A donor with 13 nuclei, in a field

An electron spin 1/2 has H = 300 Sᶻ + Σ A S·I (model values, MHz) with 1 × ⁷⁵As (I = 3/2, A = 50), 6 × ²⁹Si (I = 1/2, A = 40) and 6 × ²⁹Si (I = 1/2, A = 24). Bound the lowest energy E at M = Sᶻ + Σ Iᶻ = −6, 0 and 6.

Bounds are rounded outwards (lower ones down, upper ones up), and the pieces' minima and the coefficients in Hψ/ψ are rounded down. Gains and percentages come from the printed bounds.

A star of bonds has no sign problem, so by Perron–Frobenius each group's total spin K is maximal in the lowest state, K = (3/2, 3, 3). Give each a piece A S·K + βSᶻ − μm, with m = Sᶻ + Kᶻ. These sum to H − μM if Σβ = 300 + 2μ, and then E ≥ μM + the sum of their minima. Their lower Breit–Rabi levels are −A/4 − μm − ½√(A²(K+½)² + 2Aβm + β²), or AK/2 ± β/2 − μm in the stretched states m = ±(K+½). With μ = 0, β = (132, 105, 63) gives E ≥ −113.277 − 123.606 − 74.164 = −311.047 at every M.

Barta's bound is E ≥ min Hψ/ψ for any ψ > 0, with the off-diagonal elements made negative. View a group as 2K qubits with n up, and take ψ = Π zⁿ. To the diagonal energy, flip-flops add −Σ|A|z(2K − n)/2 with the electron up, and −Σ|A|n/(2z) with it down.

M = −6. The basis state Sᶻ = −1/2, Kᶻ = (1/2, −3, −3) gives E ≤ −(300 + 50×1/2 − 40×3 − 24×3)/2 = −66.5. With μ = −41 the minima are:
  A = 50, β = 53, at m = −1: −12.5 − 41 − ½√(100² − 5300 + 53²) ≥ −96.828
  A = 40, β = 104, at m = −5/2: −10 − 102.5 − ½√(140² − 20800 + 104²) ≥ −161.531
  A = 24, β = 61, at m = −7/2 (stretched): 36 − 30.5 − 143.5 ≥ −138.000
So E ≥ −96.828 − 161.531 − 138.000 + 246 = −150.359. With z = (0.865, 0.59, 0.286), Hψ/ψ is at least:
  electron up, Σn = 1: −139.767 + 46.625n₁ + 31.8n₂ + 15.432n₃, least at (0, 0, 1): −124.335
  electron down, Σn = 2: −16.5 − 53.902n₁ − 53.899n₂ − 53.959n₃, least at (0, 0, 2): −124.418
So E ≥ −124.418 by Barta. Diagonalizing 9 states certifies [−118.280, −118.279], with ⟨Kᶻ⟩ ≈ (−0.82, −2.19, −2.76).

M = 0. The basis state Sᶻ = −1/2, Kᶻ = (3/2, 2, −3) gives E ≤ −(300 + 50×3/2 + 40×2 − 24×3)/2 = −191.5. With μ = −12 the minima are:
  A = 50, β = 62, at m = 0: −12.5 − ½√(100² + 62²) ≥ −71.331
  A = 40, β = 108, at m = 1/2: −10 + 6 − ½√(140² + 4320 + 108²) ≥ −98.319
  A = 24, β = 106, at m = −3/2: −6 − 18 − ½√(84² − 7632 + 106²) ≥ −75.624
So E ≥ −71.331 − 98.319 − 75.624 = −245.274. With z = (2.17, 2.17, 1), Hψ/ψ is at least:
  electron up, Σn = 7: −478.65 + 79.25n₁ + 63.4n₂ + 24n₃, least at (0, 1, 6): −271.25
  electron down, Σn = 8: −16.5 − 36.521n₁ − 29.217n₂ − 24n₃, least at (3, 5, 0): −272.148
So E ≥ −272.148 by Barta. Diagonalizing 48 states certifies [−222.243, −222.242], with ⟨Kᶻ⟩ ≈ (0.74, 0.96, −1.31).

M = 6. The basis state Sᶻ = −1/2, Kᶻ = (3/2, 3, 2) gives E ≤ −(300 + 50×3/2 + 40×3 + 24×2)/2 = −271.5. With μ = −7 the minima are:
  A = 50, β = 112, at m = 1: −12.5 + 7 − ½√(100² + 11200 + 112²) ≥ −97.348
  A = 40, β = 84, at m = 5/2: −10 + 17.5 − ½√(140² + 16800 + 84²) ≥ −96.731
  A = 24, β = 90, at m = 5/2: −6 + 17.5 − ½√(84² + 10800 + 90²) ≥ −69.055
So E ≥ −97.348 − 96.731 − 69.055 − 42 = −305.134. With z = (10.48, 13.34, 22.91), Hψ/ψ is at least:
  electron up, Σn = 13: −4019.82 + 287n₁ + 286.8n₂ + 286.92n₃, least at (1, 6, 6): −290.5
  electron down, Σn = 14: −16.5 − 27.386n₁ − 21.5n₂ − 12.524n₃, least at (3, 6, 5): −290.278
So E ≥ −290.5 by Barta. Diagonalizing 9 states certifies [−284.2059, −284.2058], with ⟨Kᶻ⟩ ≈ (1.42, 2.80, 2.25).

Each bound's distance from the upper end of E's enclosure, relative to that end's gain below the basis state. The last two bounds optimize a log ψ that is quadratic in the n's:
M | gain | pieces | Barta | quadratic, lower | quadratic, upper
−6 | 51.779 | 62% | 12% | −118.280 (<0.01%) | −118.279 (<0.01%)
0 | 30.742 | 75% | 162% | −223.63 (4.5%) | −222.221 (0.068%)
6 | 12.7058 | 165% | 50% | −284.2059 (<0.01%) | −284.2058 (<0.01%)